A semiclassical series with a proved remainder for a deep well in hyperbolic space

(a) A particle in two-dimensional hyperbolic space of curvature −1 has H = −∇² + V with V = g²F² and F = (3 cosh²r − 1) tanh r (ħ²/2m = 1), where r is the distance from a fixed point. E₀ is its lowest energy. Enclose E₀ for every g > 0.
(b) As in (a), with F = (4 cosh²r − 1) tanh r.

Bounds are rounded outwards (lower ones down, upper ones up). Percentage gaps come from the rounded numbers as printed.

(a) The ground state has no node, so work among radial states. Here ∇²ψ = ψ″ + ψ′ coth r, with weight sinh r. Put y = sech²r ∈ (0, 1], so that y′ = −2y tanh r, tanh²r = 1 − y.

If exp(−∫W) decays, E₀ lies between the extremes of the local energy U = V + div W − W², where div W = W′ + W coth r. With W = gF + W₁, U = g(div F − 2FW₁) + A, where A = div W₁ − W₁². F grows while the corrections stay bounded, so the decay is assured.

Here div F = 9/y − 4 − y, which is 4 where F = 0. W₁ = −((9 + y)/(2(y − 3))) tanh r makes the bracket equal to that everywhere, and A = −(27 − 57y − 51y² + y³)/(4(y − 3)²). Now
  (3 − y)²(A + 3/4) = 39y/4 + 27y²/2 − y³/4 = y²(27/2 − y/4) + 39y/4 ≥ 0
  (3 − y)²(5 − A) = 207/4 − 177y/4 − 31y²/4 + y³/4 = (1 − y)[y(15/2 − y/4) + 207/4] ≥ 0
so 4g − 3/4 ≤ E₀ ≤ 4g + 5.

Next add W₂/g, with W₂ = (A − 5)/(2F) = −(y(−207 − 30y + y²)/(8(y − 3)³)) tanh r. Then U = 4g + 5 + B/g − W₂²/g², where B = div W₂ − 2W₁W₂ = −y(−621 + 486y + 363y² + 8y³)/(2(y − 3)⁴). Now
  (3 − y)⁴(B + 15/2) = 1215/2 − 999y/2 + 162y² − 543y³/2 + 7y⁴/2 = (1 − y)[y²(268 − 7y/2) + 106y + 1211/2] + 2 ≥ 0
  (3 − y)⁴(2 − B) = 162 − 1053y/2 + 351y² + 315y³/2 + 6y⁴ = y(y − 1/2)²(327/2 + 6y) + 513(y − 1513/2736)² + 74735/14592 ≥ 0
  (3 − y)⁶(1 − W₂²) = 729 − 1458y + 34911y²/64 − 4131y³/64 + 10287y⁴/32 − 303y⁵/32 + 3y⁶/64 + y⁷/64 = (1/64)y⁵(y + 3/2)² + y(y − 4/5)²[y(24501/80 − 2433y/256) + 690489/1600] + (8319723/8000)(y − 5/6)² + (26119/3840 − 36799y/40000) ≥ 0
so 4g + 5 − 15/(2g) − 1/g² ≤ E₀ ≤ 4g + 5 + 2/g.

The earlier formula gives the better upper bound at g = 4, 16 and 64. At three couplings, the best bounds on E₀ and their gap as a share of the energy itself are
g | lower | upper | numerical (uncertified) | gap
4 | 19.06 | 21.00 | 19.99 | 9.7%
16 | 68.52 | 69.00 | 68.63 | 0.70%
64 | 260.882 | 261.000 | 260.892 | 0.045%

(b) Here div F = 12/y − 5 − y, which is 6 where F = 0. W₁ = −((12 + y)/(2(y − 4))) tanh r makes the bracket equal to that everywhere, and A = −(48 − 136y − 69y² + y³)/(4(y − 4)²). Now
  (4 − y)²(A + 3/4) = 28y + 18y² − y³/4 = y²(18 − y/4) + 28y ≥ 0
  (4 − y)²(13/3 − A) = 244/3 − 206y/3 − 155y²/12 + y³/4 = (1 − y)[y(38/3 − y/4) + 244/3] ≥ 0
so 6g − 3/4 ≤ E₀ ≤ 6g + 13/3.

Next add W₂/g, with W₂ = (A − 13/3)/(2F) = −(y(−976 − 152y + 3y²)/(24(y − 4)³)) tanh r. Then U = 6g + 13/3 + B/g − W₂²/g², where B = div W₂ − 2W₁W₂ = −y(−7808 + 6960y + 4128y² + 95y³)/(12(y − 4)⁴). Now
  (4 − y)⁴(B + 125/36) = 8000/9 − 2144y/9 − 740y²/3 − 3596y³/9 − 40y⁴/9 = (1 − y)(8000/9 + 1952y/3 + 404y² + 40y³/9) ≥ 0
  (4 − y)⁴(1 − B) = 256 − 2720y/3 + 676y² + 328y³ + 107y⁴/12 = (y − 1/2)²(16171/16 + 4043y/12 + 107y²/12) + 213/64 + 475y/24 ≥ 0
  (4 − y)⁶(2/5 − W₂²) = 8192/5 − 12288y/5 − 1060y²/9 + 1880y³/3 + 3487y⁴/6 + 3947y⁵/180 − 1151y⁶/960 + y⁷/64 = y(y − 2/3)²[y²(1 − y)(93/80 − y/64) + 307y²/16 + 438353y/720 + 771869/540] + (1 − y)(7656443/4860 − 91049y/60) + 306181/4860 ≥ 0
so 6g + 13/3 − 125/(36g) − 2/(5g²) ≤ E₀ ≤ 6g + 13/3 + 1/g.

The earlier formula gives the better upper bound at g = 2, 8 and 32. At three couplings, the best bounds on E₀ and their gap as a share of the energy itself are
g | lower | upper | numerical (uncertified) | gap
2 | 14.49 | 16.34 | 15.43 | 12%
8 | 51.89 | 52.34 | 51.99 | 0.87%
32 | 196.224 | 196.334 | 196.232 | 0.056%